Electrons at fillings 2/11, 2/7 and 1/2 of the n = 1 Landau level, with Yukawa repulsion

Spin-polarized electrons on the infinite plane are confined to the n = 1 Landau level, with ν particles per flux quantum. Lengths are in magnetic lengths ℓ, and energies in e²/ℓ. The pair potential is v(r) = exp(−1.5r)/r, with transform v̂(k) = 2π/√(k² + 2.25). The level's form factor is F = 1 − (1/2)x, with x = k². We bound ε, the least interaction energy per particle less the uniform mean field, in this projected model.

Bounds are rounded outwards: lower ones and their terms down, and upper ones (the trial states' energies) up. Gaps and percentages come from the printed numbers.

The guiding centres Rⱼ have a structure factor s = ⟨|Σⱼ exp(ik·Rⱼ)|²⟩/N ≥ 0, averaged over angles and without the mean density's peak. Write x = k² and [f] = ∫s f exp(−x/2) dx. A particle has on average aₘ = 2ν − 2(−1)ᵐ + [Lₘ] ≥ 0 partners of relative angular momentum m, with Laguerre's Lₘ(x). The statistics make aₘ = 0 for even m. With U = (1 − (1/2)x)² v̂/(4π), ε = ε₀ + [U]/2, where ε₀ = −½∫U exp(−x/2) dx = −0.200617, rounded down. Since s ≥ 0, any W ≤ U has [W] ≤ [U]. A certificate is a W whose moment the constraints bound from below. Interval arithmetic proves each inequality for all x > 0.

Those are the pair constraints. For three-fermion operators O, ⟨O†O + OO†⟩ ≥ 0 gives matrix conditions on the same unknowns. T2 is for a pair with odd m and a hole with angular momentum j about it, up to some m + j. Its diagonal is aₘ/4 + [ψ] ≥ 1, where ψ = 2(i!/(i + l)!) xˡ Lᵢ⁽ˡ⁾(x)² exp(−x/2), i = min(m, j) and l = |m − j|. T1 is for three particles, up to some total angular momentum, and starts with 3a₁ + a₃ ≥ 16 − 16/(3ν).

ν = 2/11.
W = 0.117L₀ + 0.02L₁ + 0.094L₂ + 0.014L₃ = 0.245 − 0.25x + 0.136x²/2 − 0.014x³/6 ≤ U

x | 0.5 | 1 | 1.7 | 4 | 7.5 | 10 | 15
U | 0.1696 | 0.0693 | 0.0057 | 0.2000 | 1.211 | 2.286 | 5.086
W | 0.1367 | 0.0607 | 0.0051 | 0.1837 | 1.211 | 2.212 | 3.920

So [W] = 0.354 − 0.49ν + 0.02a₁ + 0.014a₃, and ε ≥ −0.200617 + 0.132454 = −0.068163.

ν = 2/7.
W = 0.0954L₀ + 0.0058L₁ + 0.0867L₂ + 0.0101L₃ = 0.198 − 0.2095x + 0.117x²/2 − 0.0101x³/6 ≤ U

x | 0.5 | 1 | 2.2 | 4 | 8.5 | 15
U | 0.1696 | 0.0693 | 0.0024 | 0.2000 | 1.611 | 5.086
W | 0.1077 | 0.0453 | 0.0023 | 0.1883 | 1.610 | 4.537

So [W] = 0.3324 − 0.396ν + 0.0058a₁ + 0.0101a₃, and ε ≥ −0.20062 + 0.10962 = −0.09100.

ν = 1/2. Use T2 for m = 1 and j = 2, with ψ = x(2 − x)² exp(−x/2). The optimum with pair constraints alone violates it, with a₁/4 + [ψ] = 0.700.
W = 0.0926L₀ + 0.0119L₁ + 0.0802L₂ + 0.006L₃ + 0.02ψ = 0.1907 − 0.1903x + 0.0982x²/2 − 0.006x³/6 + 0.02ψ ≤ U

x | 0.5 | 1 | 1.6 | 4 | 6.4 | 11.4 | 15
U | 0.1696 | 0.0693 | 0.0102 | 0.2000 | 0.8228 | 2.990 | 5.086
W | 0.1252 | 0.0606 | 0.0101 | 0.1944 | 0.8228 | 2.988 | 5.037

So [W] ≥ 0.15136 + 0.0037a₃ + 0.02(a₁/4 + [ψ] − 1) + 0.0023(3a₁ + a₃ − 16/3), and ε ≥ −0.20062 + 0.07568 = −0.12494.

Upper bounds come from Hartree–Fock states. Uniform occupation gives νε₀, and each density wave adds its direct energy less its exchange. Laughlin's 1/p state has aₘ = 0 for m < p, so its energy is at most the largest that the constraints then allow. Each crystal starts as named and is iterated towards self-consistency, which changes its pattern where marked. One crystal that converged poorly is left out.

State | ν = 2/11 | ν = 2/7 | ν = 1/2
uniform occupation | −0.03647 | −0.0573 | −0.1003
stripes | −0.05245 (period 5) | −0.0746 (period 4.8) | −0.1139 (period 5)
triangular Wigner crystal | −0.05778 | −0.0778 | −0.1092
triangular crystal of 2-particle bubbles | −0.05350 (relaxed to a honeycomb) | −0.0726 | −0.1140
Laughlin fluid | −0.05301 (1/5 with quasiholes) | −0.0533 (1/3 with quasiholes) | –
triangular crystal of 3-particle bubbles | – | – | −0.1119
domains of Laughlin's 1/3 and 2/3 | – | – | −0.0944

Optimized lower bounds follow, first from the pair constraints up to a given m, and last with one group of them left out.

Constraints | ν = 2/11 | ν = 2/7 | ν = 1/2 | Time
s ≥ 0 alone | −0.20062 | −0.2007 | −0.2007 | –
m ≤ 1 | −0.20062 | −0.2007 | −0.2007 | 0.02 s
m ≤ 3 | −0.06771 | −0.0910 | −0.1291 | 0.03 s
m ≤ 5 | −0.06088 | −0.0895 | −0.1289 | 0.04 s
m ≤ 7 | −0.06007 | −0.0891 | −0.1289 | 0.05 s
m ≤ 11 | −0.06000 | −0.0889 | −0.1285 | 0.06 s
m ≤ 15 | −0.05999 | −0.0887 | −0.1283 | 0.1 s
m ≤ 19 | −0.05997 | −0.0887 | −0.1282 | 0.1 s
pairs and T1 to 15 | −0.05997 | −0.0887 | −0.1223 | 0.2 s
pairs and T2 to 4 | −0.05997 | −0.0887 | −0.1245 | 0.1 s
pairs and T2 to 10 | −0.05996 | −0.0861 | −0.1220 | 0.4 s
pairs and T1 to 15 and T2 to 16 | −0.05986 | −0.0853 | −0.1206 | 1 s
m ≤ 19 without the statistics' zeros | −0.05999 | −0.0892 | −0.1290 | –
m ≤ 19 without aₘ ≥ 0 | −0.08331 | −0.0982 | −0.1290 | –

With gaps relative to the best trial state's gain over uniform occupation:
At ν = 2/11, −0.05986 ≤ ε ≤ −0.05778 (9.8%); T1 and T2 close 5.0% of the gap that pairs leave.
At ν = 2/7, −0.0853 ≤ ε ≤ −0.0778 (37%); T1 and T2 close 31% of the gap that pairs leave.
At ν = 1/2, −0.1206 ≤ ε ≤ −0.1140 (48%); T1 and T2 close 54% of the gap that pairs leave.

The first amplitudes at the relaxations' optima are uncertified, and 0 means under 0.0005.

m | 1 | 3 | 5 | 7
pseudopotential Vₘ | 0.0375 | 0.0239 | 0.00366 | 0.000887
ν = 2/11: aₘ with pair constraints | 0 | 0 | 0 | 0
with T1 and T2 | 0 | 0 | 0 | 0.55
in the best trial state | 0.01 | 0.09 | 0.46 | 1.09
ν = 2/7: aₘ with pair constraints | 0 | 0 | 2.73 | 3.58
with T1 and T2 | 0.21 | 0 | 2.85 | 1.61
in the best trial state | 0.14 | 0.89 | 1.82 | 1.73
ν = 1/2: aₘ with pair constraints | 1.49 | 0 | 5.08 | 1.71
with T1 and T2 | 1.53 | 0.85 | 3.23 | 2.01
in the best trial state | 1.46 | 1.64 | 2.28 | 2.47